Choosing N-representability conditions beyond P, Q and G: one C–C σ bond and two C–H σ bonds of the molecule CC=NNN with its C1–C2 bond stretched to 3.70 Å

The molecule C₂H₇N₃ (SMILES CC=NNN, with its heavy atoms numbered from the left), with its C1–C2 bond stretched from 1.49 to 3.70 Å. Bond lengths in Å: C1–H6, C1–H7 1.09. We keep 6 electrons in 6 delocalized RHF/6-31G orbitals, named by their main parts, and freeze the other 34. Filled in the mean field: 1 = σ(C1–H6) + σ(C1–H7), 2 = σ(C1–H6) − σ(C1–H7), 3 = σ(C1–C2). Empty: 4 = σ*(C1–C2), 5 = σ*(C1–H6) + σ*(C1–H7), 6 = σ*(C1–H6) − σ*(C1–H7).

H = Σ h_pq E_pq + ½ Σ (pq|rs)(E_pq E_rs − δ_qr E_ps), where E_pq = a_p†a_q + b_p†b_q, and a and b annihilate up and down electrons. Our bounds are for this finite model, defined by these rounded integrals, with h_pq = h_qp, (pq|rs) = (qp|rs) = (rs|pq) and all others zero. Repulsion integrals under 10 were replaced by their mean field. All energies are in millihartree.
h11 = −2873, h22 = −2549, h33 = −1747, h44 = −1860, h55 = −1829, h66 = −1808, h13 = 19, h14 = −39, h15 = −306, h26 = −203, h34 = −463, h45 = 11
(11|11) = 604, (11|22) = 531, (11|33) = 268, (11|44) = 342, (11|55) = 553, (11|66) = 516, (22|22) = 527, (22|33) = 260, (22|44) = 326, (22|55) = 501, (22|66) = 519, (33|33) = 393, (33|44) = 374, (33|55) = 251, (33|66) = 265, (44|44) = 401, (44|55) = 317, (44|66) = 336, (55|55) = 543, (55|66) = 503, (66|66) = 541
(12|12) = 139, (13|13) = 21, (14|14) = 36, (15|15) = 110, (16|16) = 53, (24|24) = 14, (25|25) = 69, (26|26) = 120, (34|34) = 176, (35|35) = 10, (36|36) = 10, (45|45) = 19, (46|46) = 18, (56|56) = 108
(11|13) = −15, (11|15) = 92, (11|26) = 25, (11|34) = 146, (22|13) = −11, (22|15) = 41, (22|26) = 36, (22|34) = 135, (33|13) = 17, (33|14) = 20, (33|15) = 37, (33|26) = 43, (33|34) = −62, (44|13) = 20, (44|14) = 28, (44|15) = 65, (44|26) = 69, (55|13) = −21, (55|14) = −12, (55|15) = 65, (55|34) = 132, (66|15) = 40, (66|26) = 47, (66|34) = 142
(12|16) = −31, (12|25) = −58, (12|36) = 24, (12|46) = 31, (12|56) = 109, (13|14) = 27, (13|26) = 18, (13|45) = 11, (14|15) = 11, (14|26) = 24, (14|34) = 14, (14|35) = 10, (14|45) = 16, (15|26) = 79, (15|34) = 40, (15|35) = −14, (15|45) = −13, (16|23) = 11, (16|24) = 14, (16|25) = 53, (16|56) = −46, (23|24) = 10, (24|56) = −10, (25|36) = −12, (25|46) = −14, (25|56) = −67, (26|34) = 40, (26|35) = −14, (26|45) = −15, (35|45) = 13, (36|46) = 14, (36|56) = 18, (46|56) = 23

How cheaply can we bound the energy E of the lowest singlet to within 1? The variational 2-RDM (two-electron reduced density matrix) lower bound, or bootstrap, is a semidefinite program. Its unknowns are the one- and two-body moments (expectation values), and it minimizes ⟨H⟩ under conditions that the true state meets. The moments that it finds, the minimizer, need not be those of any state. They can be taken real, and averaged over spin rotations and the changes of orbitals' signs that leave H unchanged. We start with the sum rules ⟨N⟩ = 6, ⟨E_pq N⟩ = 6⟨E_pq⟩ and ⟨S²⟩ = 0, and with ⟨O†O⟩ ≥ 0 for every O that removes two electrons (the P condition), adds two (Q) or moves one (G). At each step we try further conditions, going on to larger ones, up to a limit, if none gains much. We shortlist them by their results, and from that list keep the cheapest that meets the target, or else the cheapest that gains at least two thirds as much as the best.

For orbital 1, say, α1 = a1†a1, β1 = b1†b1, α1′ = 1 − α1, n1 = E11, m1 = 2 − n1, S1 is its spin, and z1, s1 and d1 project on zero, single and double occupation. A configuration lists the number of electrons in each orbital. The upper bound comes from a truncated configuration-interaction (CI) trial state, here multireference CISD (up to two electrons moved from 222000, 220200 or 221100), at −9022.51. Its main configurations, with their weights rounded down, are 222000 77.8%, 220200 18.8%, 221100 1.0%, 112011 0.49%, 202002 0.40%, 022020 0.22%. We build several such states with the help of full CI, which is affordable here, and pick one with a small error. Full CI also guides the search, by showing how much is left to gain. Numbers are computed in floating point unless they are called proved. Proved bounds are rounded outwards. Unproved energies and gains can be off by 1 in their last digit, as we round them so that they add up. Working uses the printed numbers, an expectation value given without working uses the unrounded moments, and a 0 may be a small number rounded.

Step 1. P, Q and G give −9029.84, which leaves a gap of 7.33. We show a few of the moments, rounded, in units of 10⁻⁴. We mostly pick ones that differ a lot from the trial state's, or that a test below depends on.
moment | meaning | trial state | minimizer
d5 | orbital 5 doubly occupied | 50 | 76
m1m3 | holes in orbital 1 times holes in σ(C1–C2) | 89 | 200
m1n4 | holes in orbital 1 times electrons in σ*(C1–C2) | 114 | 232
m1n5 | holes in orbital 1 times electrons in orbital 5 | 202 | 332
E51² | a pair from orbital 1 to orbital 5 | −1076 | −1306
E31E54 | electrons from orbital 1 to σ(C1–C2) and from σ*(C1–C2) to orbital 5 | −353 | −744
E62E43 | electrons from orbital 2 to orbital 6 and from σ(C1–C2) to σ*(C1–C2) | −460 | −765
Against the trial state, the minimizer changes the terms of H that move no electrons by +8.6. Among the others, it saves most on moving a pair from orbital 1 to orbital 5 (−2.5), then two electrons from orbital 2 and σ(C1–C2) to σ*(C1–C2) and orbital 6 (−2.4), then two electrons from orbitals 1 and 2 to orbitals 5 and 6 (−1.8).

Erdahl's T1 condition is ⟨O†O + OO†⟩ ≥ 0 for any sum O of products of three annihilators. The three-body terms cancel. The negative eigenvalues of the whole T1 matrix, over spin orbitals, add up to −1628 in those units, with most weight on products of the orbitals 346 (7%), 134 (7%), 146 (6%) and 235 (6%).

To find the numbered tests, we scan thousands of simple inequalities at the minimizer, and pick a few that it breaks, favouring short ones with a large estimated gain. For contrast, we sometimes add one that it meets.

T2 is like T1, but for products of a creator followed by two annihilators.
(1) This tests the amplitude for moving two electrons from orbitals 2 and 5 to orbitals 1 and 6 with the T2 operators u = b5†a2a5, v = b5†a1a6 and w = b4†a3a6, writing (u,v) for ⟨u†v + vu†⟩.
(u,u) = ⟨α2α5β5′ + α2′α5′β5⟩ = ⟨½ n5 − d5 + ⅔ S2·S5⟩ = ½(223) − 76 + ⅔(6) = 39.5
(v,v) = ⟨α1β5′α6 + α1′β5α6′⟩ = ⟨½ n6 + ¼ m1n5 − ¼ m1n6 − ¼ n5n6 + ⅓ S1·S5 + ⅓ S1·S6 + ⅓ S5·S6⟩ = ½(252) + ¼(332) − ¼(162) − ¼(167) + ⅓(4) + ⅓(11) + ⅓(−51) ≈ 115
(w,w) = ⟨α3β4′α6 + α3′β4α6′⟩ = ⟨½ n6 + ¼ m3n4 − ¼ m3n6 − ¼ n4n6 + ⅓ S3·S4 + ⅓ S3·S6 + ⅓ S4·S6⟩ = ½(252) + ¼(7890) − ¼(188) − ¼(172) + ⅓(−79) + ⅓(−9) + ⅓(11) ≈ 1983
(u,v) = ⟨a1†a6†a5a2⟩ = ⟨⅙ E12E65 − ⅙ E62E15⟩ = ⅙(−264) − ⅙(179) ≈ −74
(u,w) = 0
(v,w) = ⟨−a3†b5†b4a1⟩ = ⟨−⅓ E31E54 − ⅙ E51E34⟩ = −⅓(−744) − ⅙(203) ≈ 214
For O = 13u + 9v − w, (O,O) = 169(39.5) + 81(115) + 1983 + 234(−74) − 26(0) − 18(214) = −3194.5, which is impossible. The trial state gives 1686. Mixing in 3194.5/4880.5 ≈ 65% of the trial state would repair it, so alone it can close at most that much of the gap.

(2) An orbital that is empty or doubly occupied acts as a spin ½ (Anderson's pseudospin), which adding a pair flips. W = ¼[(n1 − 1)(n2 − 1) + (E12² + E21²)] is a product of the pseudospins of orbitals 1 and 2. It is ¼ or −¾ if neither is singly occupied, and otherwise 0. So W ≤ ¼(1 − s1).
⟨¼(1 − s1) − W⟩ = ⟨¼ m2 + ½ z1 − ¼ m1m2 − ½ E21²⟩ = ¼(263) + ½(65) − ¼(159) − ½(105) = 6, so it holds. The trial state gives 16.1.

Braces limit O to some orbitals. Three sets in braces give the orbitals for each of O's three factors. Doublet or quartet limits O to that spin. We can ask that a few orbitals have a positive reduced density matrix, with only the electron numbers and spins that the other orbitals can complete. Its higher moments are new unknowns, shared with any other condition on those orbitals.
A condition's cost is its number of Lagrange multipliers: one for an equation or inequality, and r(r + 1)/2 for each spin block with r rows, which makes 2034 for P, Q and G. Its least eigenvalue is that of its matrix at the current minimizer, in the moments' units, with a row for each distinct product of operators. Its gain is the rise in the bound when we add it and solve again. A density matrix has a row for each allowed state. Higher moments are chosen to make the least eigenvalue as large as possible, even where kept conditions share them.
To search for good orbitals for a type of condition, we estimate the gains of many choices, solve with up to three of the most promising, and list the best. Other candidates may just take the orbitals of a numbered test. In all we solve with 13 conditions, and list 7.
condition | cost | least eigenvalue | gain
(1) alone | 1 | – | 0.31
(1) with any coefficients | 6 | −13 | 0.33
density matrix of {1,3,4} | 105 | −1.1 | 0.57
quartet T1 | 210 | −12 | 0.53
T1 on {1,3,4,5} | 220 | −38 | 1.10
density matrices of {1,3,4}, {1,5,6} and {3,4,5} | 315 | −1.9 | 1.30
T1 on {5,6}{1,2,4}{1,4,6} | 370 | −27 | 1.68
We keep the density matrices of {1,3,4}, {1,5,6} and {3,4,5}, and the gap falls to 6.03.

Step 2.
moment | meaning | trial state | minimizer
d4 | σ*(C1–C2) doubly occupied | 1942 | 1959
m1m2 | holes in orbital 1 times holes in orbital 2 | 69 | 164
m1n4 | holes in orbital 1 times electrons in σ*(C1–C2) | 114 | 233
E41E53 | electrons from orbital 1 to σ*(C1–C2) and from σ(C1–C2) to orbital 5 | −286 | −912
E62E43 | electrons from orbital 2 to orbital 6 and from σ(C1–C2) to σ*(C1–C2) | −460 | −833

The negative eigenvalues of T1 add up to −1354, led by 346 (7%), 134 (7%), 145 (6%) and 146 (6%). Those of T2 add up to −6344, led by 4†34 (3%), 3†34 (3%), 2†34 (3%) and 6†34 (2%).

(3) This tests the amplitude for moving two electrons from orbital 1 and σ(C1–C2) to σ*(C1–C2) and orbital 5 with the T2 operators u = b4†a3a4, v = b1†a4a5 and w = b5†a1a4.
(u,u) = ⟨α3α4β4′ + α3′α4′β4⟩ = ⟨½ n4 − d4 + ⅔ S3·S4⟩ = 8
(v,v) = ⟨β1′α4α5 + β1α4′α5′⟩ = ⟨1 − ½ m1 − ½ n4 − ½ n5 + ¼ m1n4 + ¼ m1n5 + ¼ n4n5 + ⅓ S1·S4 + ⅓ S1·S5 + ⅓ S4·S5⟩ = 7934
(w,w) = ⟨α1α4β5′ + α1′α4′β5⟩ = ⟨½ n4 − ¼ m1n4 + ¼ m1n5 − ¼ n4n5 + ⅓ S1·S4 + ⅓ S1·S5 + ⅓ S4·S5⟩ = 1987
(u,v) = ⟨a5†b4†b1a3⟩ = ⟨⅓ E41E53 + ⅙ E51E43⟩ = −346
(u,w) = ⟨−a3†b5†b4a1⟩ = ⟨−⅓ E31E54 − ⅙ E51E34⟩ = 188
(v,w) = ⟨a5†b5†b1a1⟩ = ⟨½ E51²⟩ = −660
For O = 18u + v − w, (O,O) = 324(8) + 7934 + 1987 + 36(−346) − 36(188) − 2(−660) = −5391, which is impossible. The trial state gives 5796. So alone it can close at most 5391/11187 ≈ 48% of the gap.

We solve with 11 conditions, and list 7.
condition | cost | least eigenvalue | gain
(3) alone | 1 | – | 0.26
density matrix of {1,2,5} | 105 | −0.96 | 0.29
quartet T1 | 210 | −15 | 0.39
T2 on {1,4,5}†{4}{1,3,5} | 216 | −24 | 0.50
density matrices of {1,2,5}, {1,2,6} and {3,4,6} | 315 | −1.7 | 0.78
T1 on {5,6}{1,2,4}{1,4,6} | 370 | −19 | 1.03
T2 on {1,3,4,5}†{3}{1,4,5} | 378 | −28 | 0.84
We keep the density matrices of {1,2,5}, {1,2,6} and {3,4,6}, and the gap falls to 5.25.

Step 3.
moment | meaning | trial state | minimizer
d4 | σ*(C1–C2) doubly occupied | 1942 | 1951
m1n4 | holes in orbital 1 times electrons in σ*(C1–C2) | 114 | 220
n4n5 | electrons in σ*(C1–C2) times electrons in orbital 5 | 86 | 181
E31E54 | electrons from orbital 1 to σ(C1–C2) and from σ*(C1–C2) to orbital 5 | −353 | −627
E42E63 | electrons from orbital 2 to σ*(C1–C2) and from σ(C1–C2) to orbital 6 | 87 | 470

The negative eigenvalues of T1 add up to −1184, led by 134 (8%), 146 (8%), 235 (7%) and 234 (6%). Those of T2 add up to −4961, led by 4†34 (3%), 3†34 (3%), 3†16 (3%) and 4†25 (3%).

(4) This tests the amplitude for moving two electrons from orbital 1 and σ*(C1–C2) to σ(C1–C2) and orbital 5 with the T2 operators u = b4†a3a4, v = b3†a3a4, w = b1†a3a5 and x = b5†a1a4.
(u,u) = ⟨α3α4β4′ + α3′α4′β4⟩ = ⟨½ n4 − d4 + ⅔ S3·S4⟩ = 6
(v,v) = ⟨α3β3′α4 + α3′β3α4′⟩ = ⟨½ m3 − z3 + ⅔ S3·S4⟩ = 13
(w,w) = ⟨β1′α3α5 + β1α3′α5′⟩ = ⟨½ m3 − ¼ m1m3 + ¼ m1n5 − ¼ m3n5 + ⅓ S1·S3 + ⅓ S1·S5 + ⅓ S3·S5⟩ = 1970
(x,x) = ⟨α1α4β5′ + α1′α4′β5⟩ = ⟨½ n4 − ¼ m1n4 + ¼ m1n5 − ¼ n4n5 + ⅓ S1·S4 + ⅓ S1·S5 + ⅓ S4·S5⟩ = 1974
(u,v) = ⟨b4†b3α3′ − b4†b3α4⟩ = ⟨−½ E43n4 + ½ E43m3⟩ = −6
(u,w) = ⟨−a5†b4†b1a4⟩ = ⟨−⅙ E51n4 − ⅓ E41E54⟩ = 26
(u,x) = ⟨−a3†b5†b4a1⟩ = ⟨−⅓ E31E54 − ⅙ E51E34⟩ = 167
(v,w) = ⟨−a5†b3†b1a4⟩ = ⟨−⅓ E31E54 − ⅙ E51E34⟩ = 167
(v,x) = ⟨−a3†b5†b3a1⟩ = ⟨⅙ E51m3 − ⅓ E53E31⟩ = −25
(w,x) = 0
For O = 17u + 10v − w − x, (O,O) = 289(6) + 100(13) + 1970 + 1974 + 340(−6) − 34(26) − 34(167) − 20(167) − 20(−25) + 2(0) = −4464, which is impossible. The trial state gives 2294.

A triangle inequality says that the probabilities of an occupation pattern on three spin orbitals and of its opposite have a nonnegative sum.
We solve with 20 conditions, and list 10.
condition | cost | least eigenvalue | gain
(4) with any coefficients | 10 | −12 | 0.32
T1 on {3,4}{1,3,4}{3,4,5} | 115 | −23 | 0.45
quartet T1 | 210 | −14 | 0.37
T1 on {1,3,4,5} | 220 | −24 | 0.59
T1 on {5,6}{1,2,4}{1,4,6} | 370 | −17 | 0.86
T2 on {1,3,4,5}†{3}{1,4,5} | 378 | −23 | 0.68
all triangle inequalities | 440 | 1.1 | 0.00
T2 on {1,3,4,5}†{3,4}{3,4,5} | 606 | −25 | 0.58
T1 on {1,2,4,5,6} | 875 | −20 | 1.17
T1 on {1,3,4}{4,5,6}{1,2,3,4} | 981 | −29 | 1.69
We keep T1 on {1,2,4,5,6}, and the gap falls to 4.08.

Step 4.
moment | meaning | trial state | minimizer
m3n5 | holes in σ(C1–C2) times electrons in orbital 5 | 92 | 179
n4n5 | electrons in σ*(C1–C2) times electrons in orbital 5 | 86 | 184
E43n4 | an electron from σ(C1–C2) to σ*(C1–C2), times electrons in σ*(C1–C2) | −638 | −624
E31E54 | electrons from orbital 1 to σ(C1–C2) and from σ*(C1–C2) to orbital 5 | −353 | −576
E42E63 | electrons from orbital 2 to σ*(C1–C2) and from σ(C1–C2) to orbital 6 | 87 | 479
Against the trial state, the minimizer changes the terms of H that move no electrons by +5.2. Among the others, it saves most on moving two electrons from orbital 2 and σ(C1–C2) to σ*(C1–C2) and orbital 6 (−1.9), then a pair from orbital 1 to orbital 5 (−1.3), then two electrons from orbital 1 and σ(C1–C2) to σ*(C1–C2) and orbital 5 (−1.1).

The negative eigenvalues of T1 add up to −813, led by 234 (9%), 134 (7%), 146 (7%) and 156 (6%). Those of T2 add up to −3361, led by 4†34 (4%), 3†34 (4%), 3†16 (3%) and 1†34 (3%).

(5) This tests the amplitude for moving two electrons from orbital 1 and σ*(C1–C2) to σ(C1–C2) and orbital 5 with the T2 operators u = b3†a3a4, v = b4†a3a4, w = b4†a1a4 and x = b1†a3a5.
(u,u) = ⟨α3β3′α4 + α3′β3α4′⟩ = ⟨½ m3 − z3 + ⅔ S3·S4⟩ = 12
(v,v) = ⟨α3α4β4′ + α3′α4′β4⟩ = ⟨½ n4 − d4 + ⅔ S3·S4⟩ = 7
(w,w) = ⟨α1α4β4′ + α1′α4′β4⟩ = ⟨½ n4 − d4 + ⅔ S1·S4⟩ = 60
(x,x) = ⟨β1′α3α5 + β1α3′α5′⟩ = ⟨½ m3 − ¼ m1m3 + ¼ m1n5 − ¼ m3n5 + ⅓ S1·S3 + ⅓ S1·S5 + ⅓ S3·S5⟩ = 1967
(u,v) = ⟨b4†b3α3′ − b4†b3α4⟩ = ⟨−½ E43n4 + ½ E43m3⟩ = −7
(u,w) = ⟨−a3†b4†b3a1⟩ = ⟨⅙ E41m3 − ⅓ E43E31⟩ = −20
(u,x) = ⟨−a5†b3†b1a4⟩ = ⟨−⅓ E31E54 − ⅙ E51E34⟩ = 151
(v,w) = ⟨a3†a1α4 − a3†a1β4⟩ = ⟨−⅙ E31n4 − ⅓ E41E34⟩ = 7
(v,x) = ⟨−a5†b4†b1a4⟩ = ⟨−⅙ E51n4 − ⅓ E41E54⟩ = 24
(w,x) = 0
For O = 13u + 6v + 3w − x, (O,O) = 169(12) + 36(7) + 9(60) + 1967 + 156(−7) + 78(−20) − 26(151) + 36(7) − 12(24) − 6(0) = −1827, which is impossible. The trial state gives 1298. So alone it can close at most 1827/3125 ≈ 58% of the gap.

We solve with 10 conditions, and list 6.
condition | cost | least eigenvalue | gain
(5) alone | 1 | – | 0.19
quartet T1 | 210 | −10 | 0.16
density matrices of {1,2,3}, {1,2,4}, {1,3,5} and {1,4,5} | 420 | −1.2 | 0.50
T2 on {1,3,4}†{3,4}{1,3,4,5} | 786 | −29 | 0.63
T1 on {1,2,3,4,5} | 875 | −29 | 0.71
T1 on {1,3,4}{4,5,6}{1,2,3,4} | 981 | −25 | 1.11
We keep T1 on {1,3,4}{4,5,6}{1,2,3,4}, and the gap falls to 2.97.

Step 5.
moment | meaning | trial state | minimizer
m2 | holes in orbital 2 | 225 | 272
m1m2 | holes in orbital 1 times holes in orbital 2 | 69 | 125
m2n4 | holes in orbital 2 times electrons in σ*(C1–C2) | 110 | 182
E62² | a pair from orbital 2 to orbital 6 | −1415 | −1507
E41E53 | electrons from orbital 1 to σ*(C1–C2) and from σ(C1–C2) to orbital 5 | −286 | −509

The negative eigenvalues of T1 add up to −266, led by 156 (9%), 234 (9%), 145 (7%) and 146 (7%). Those of T2 add up to −1315, led by 4†34 (5%), 2†15 (4%), 3†34 (3%) and 2†16 (3%).

We solve with 16 conditions, and list 9.
condition | cost | least eigenvalue | gain
density matrices of {1,2,3}, {1,2,4}, {1,3,5} and {1,3,6} | 420 | 0.17 | 0.06
all triangle inequalities | 440 | 5.6 | 0.00
density matrix of {1,3,4,5} | 860 | −0.51 | 0.66
T1 on {1,2,3,4,6} | 875 | −8.7 | 0.09
T1 on {1,2,3,4,5} | 875 | −3.9 | 0.06
T1 on {2,6}{1,3,4,6}{1,3,5,6} | 997 | −21 | 0.76
T2 on {1,2,3,4,5}†{3}{1,4,5,6} | 1030 | −3.5 | 0.06
density matrices of {1,2,5,6} and {1,3,4,5} | 1720 | −0.51 | 1.13
quartet T2 on {1,3,4,5,6}†{2,4,5,6}{1,3,4,5,6} | 2485 | −11 | 0.73
The last addition has cut the gain of T1 on {1,2,3,4,5} from 0.71 to 0.06. We keep T1 on {2,6}{1,3,4,6}{1,3,5,6}, and the gap falls to 2.21.

Step 6.
moment | meaning | trial state | minimizer
m2 | holes in orbital 2 | 225 | 271
z2 | orbital 2 empty | 70 | 93
m2n4 | holes in orbital 2 times electrons in σ*(C1–C2) | 110 | 164
E62² | a pair from orbital 2 to orbital 6 | −1415 | −1544
E51E43 | electrons from orbital 1 to orbital 5 and from σ(C1–C2) to σ*(C1–C2) | −351 | −478

The negative eigenvalues of T2 add up to −736, led by 4†34 (5%), 3†34 (4%), 2†15 (4%) and 3†15 (3%).

Three-positivity is ⟨O†O⟩ ≥ 0 for every O with terms of degree one and three, with the three-body moments as new unknowns.
We solve with 7 conditions, and list 4.
condition | cost | least eigenvalue | gain
density matrix of {1,3,4,5} | 860 | −0.45 | 0.49
three-positivity on {1,2,3} | 1094 | 0.96 | 0.00
density matrices of {1,2,5,6} and {1,3,4,5} | 1720 | −0.45 | 0.79
T2 on {1,3,4,5} | 2380 | −9.2 | 0.17
We keep the density matrices of {1,2,5,6} and {1,3,4,5}, and the gap falls to 1.42.

Step 7.
moment | meaning | trial state | minimizer
m2 | holes in orbital 2 | 225 | 251
n6 | electrons in orbital 6 | 199 | 217
m2n6 | holes in orbital 2 times electrons in orbital 6 | 290 | 326
E62² | a pair from orbital 2 to orbital 6 | −1415 | −1500
E51E43 | electrons from orbital 1 to orbital 5 and from σ(C1–C2) to σ*(C1–C2) | −351 | −440
Against the trial state, the minimizer changes the terms of H that move no electrons by +2.40. Among the others, it saves most on moving a pair from orbital 2 to orbital 6 (−1.02), then two electrons from orbital 1 and σ(C1–C2) to σ*(C1–C2) and orbital 5 (−0.75), then an electron from orbital 2 to orbital 6 (−0.56).

The negative eigenvalues of T1 add up to −48, led by 334 (12%), 226 (8%), 145 (7%) and 246 (7%). Those of T2 add up to −317, led by 4†34 (7%), 3†34 (6%), 3†26 (3%) and 4†26 (3%).

We solve with 9 conditions, and list 6.
condition | cost | least eigenvalue | gain
density matrix of {1,2,3} | 105 | 0.21 | 0.00
density matrices of {1,2,3}, {1,2,4}, {1,3,6} and {1,4,6} | 420 | 0.21 | 0.00
density matrix of {1,3,4,5} | 860 | 0 | 0.00
density matrix of {1,2,3,6} | 860 | −0.07 | 0.09
all of T1 | 2695 | −6.2 | 0.27
quartet T2 on {1,3,4,5,6}†{1,3,4,5,6}{2,3,4,5,6} | 2850 | −3.3 | 0.11
We keep all of T1, and the gap falls to 1.15.

Step 8.
moment | meaning | trial state | minimizer
m2 | holes in orbital 2 | 225 | 244
m3n6 | holes in σ(C1–C2) times electrons in orbital 6 | 93 | 69
n4n6 | electrons in σ*(C1–C2) times electrons in orbital 6 | 96 | 75
E62² | a pair from orbital 2 to orbital 6 | −1415 | −1474
E51E43 | electrons from orbital 1 to orbital 5 and from σ(C1–C2) to σ*(C1–C2) | −351 | −444

The negative eigenvalues of T2 add up to −160, led by 4†34 (12%), 3†34 (10%), 4†44 (4%) and 3†44 (4%).

We solve with 5 conditions, and list 4.
condition | cost | least eigenvalue | gain
density matrix of {2,3,4,6} | 860 | −0.11 | 0.07
quartet T2 on {1,3,4,5,6}†{1,3,4,5,6}{2,3,4,5,6} | 2850 | −2.6 | 0.06
three-positivity on {2,3,4,5,6} | 21330 | −4.5 | 0.19
all of T2 | 27531 | −13 | 0.58
We keep three-positivity on {2,3,4,5,6}, and the gap falls to 0.96.

T2′ extends T2 by letting each of its two squares add its own single annihilators, on any of the same orbitals, to O.
These eight additions cost 29228, and meet the target. Leaving out each addition in turn would lose 0.00, 0.00, 0.00, 0.00, 0.00, 0.23, 0.21 and 0.19. So T1 on {2,6}{1,3,4,6}{1,3,5,6}, the costliest that the target can spare, could now be dropped, which would save 997 and leave a gap of 0.96. For comparison, P, Q and G would leave 1.50 with all of T1 at a cost of 2695, or 0.57 with all of T2′ at a cost of 30201.

For the conditions that we kept, the Lagrange multipliers write H as a constant plus terms with nonnegative expectation values (a sum-of-squares certificate, too long to print). Rounding them and the trial state, checking in exact arithmetic and rounding the result outwards proves −9023.48 ≤ E ≤ −9022.51.
Evaluating the certificate in the trial state shows where the remaining gap is, rounded so as to add up: 0.05 in P, 0.04 in Q, 0.47 in G, 0.10 in the density matrices of {1,2,5,6} and {1,3,4,5}, 0.20 in all of T1 and 0.10 in three-positivity on {2,3,4,5,6}. The other conditions have under 0.01 each. Full CI gives −9022.98, so 0.47 of the gap is the trial state's own error.